Delsarte–Yudin bounds for 22 axes on ℝP¹⁰ with the long-range repulsion −√r

N = 22 undirected axes in ℝ¹¹ act as classical particles. Two at an angle θ have the distance r = sin θ. The energy E sums −√r over all 231 pairs, and E₀ is its minimum.

Bounds are rounded outwards (lower ones down, upper ones up). Gaps come from the printed bounds.

With t = cos²θ, a pair has f(t) = −(1 − t)^(1/4). The zonal polynomials of ℝP¹⁰ are P₁ = (11t − 1)/10, P₂ = (65t² − 26t + 1)/40, P₃ = (323t³ − 255t² + 45t − 1)/112, P₄ = (7429t⁴ − 9044t³ + 3230t² − 340t + 5)/1280, … By the addition theorem, each structure factor S_k = 1 + (1/11) Σ_pairs P_k(t) is a sum of squares. For h = Σ c_k P_k,
E = 242 c₀ − 11 h(1) + Σ_pairs (f − h) + 11 Σ_(k≥1) c_k S_k,
so E₀ ≥ 242 c₀ − 11 h(1) if h ≤ f and c₁, c₂, … ≥ 0.

Where should h touch f? The uniform moments are ⟨t^j⟩ = 1/11, 3/143, … If S₁ to S_m vanished, a particle's 21 partners would have Σ t^j = 22⟨t^j⟩ − 1 = 1, −7/13, … up to j = m. Rule m, the Gauss or Radau quadrature for these sums, puts w partners at each root t of a polynomial. As f's derivatives are nonnegative, its Hermite interpolant there is an h ≤ f. Each has c_k ≥ 0, and proves E₀ ≥ 11 Σ w f. The last column is the rule's own 1 + Σ w P_(m+1)(t), which no real configuration can make negative. All entries are calculated from the unrounded t and w.
m | polynomial | t (w) | f(t) | lower bound | S_(m+1)
1 | 21t − 1 | 1/21 (21) | −0.9879 | −228.19949 | 0.95
At m = 2, the rule has a root outside (0, 1). Rule 1 has S₃ = 1.1, S₄ = 0.92, S₅ = 1.0, S₆ = 0.98, S₇ = 1.0, and nothing negative up to k = 12, so by duality those degrees add nothing.

The tangent at t = 0.05 is, to 7 decimals,
h = −0.9872585 + 0.2598049(t − 0.05)
= −1.0002488 + 0.2598049t
= −0.9766302 + 0.2361863 P₁.
Here f − h = (t − 0.05)² f⁽²⁾(ξ)/2 ≥ 0, h(1) = −0.7404439 and E₀ ≥ −228.1997.

The best of 1000 numerical descents has, numerically, 8 kinds of site, with t from 0.024 to 0.075. Its verified energy gives −228.19949 ≤ E₀ ≤ −228.19491. Random positions average −225.166, so the correlation energy (the amount that the upper bound saves) is 3.029. Relative to the correlation energy, the gap is 0.15% at degree 1.

Of the remaining gap of 0.00458, Σ (f − h) supplies 95.3% (all shares are uncertified, and from unrounded values). Here the trial's pairs are assigned to the relaxed optimum's nearest shell in t:
r | partners, relaxed | partners, trial | share of gap
0.976 | 21.0 | 21 | 95.3%
The S_k supply 4.7%. Forbidding P_k at degree 1 adds the last column to the relative gap. A 0 means zero within the solvers' tolerance.
k | c_k | relaxed S_k | trial S_k | share of gap | loss
1 | 0.236 | 0 | 8.2×10⁻⁵ | 4.7% | 92%

No slack term can exceed the gap, so a ground state has every r ≥ 0.86 (by interval bounds on the last f − h; the trial's least is 0.962) and S₁ ≤ 0.00458/(11c₁) ≤ 0.0018.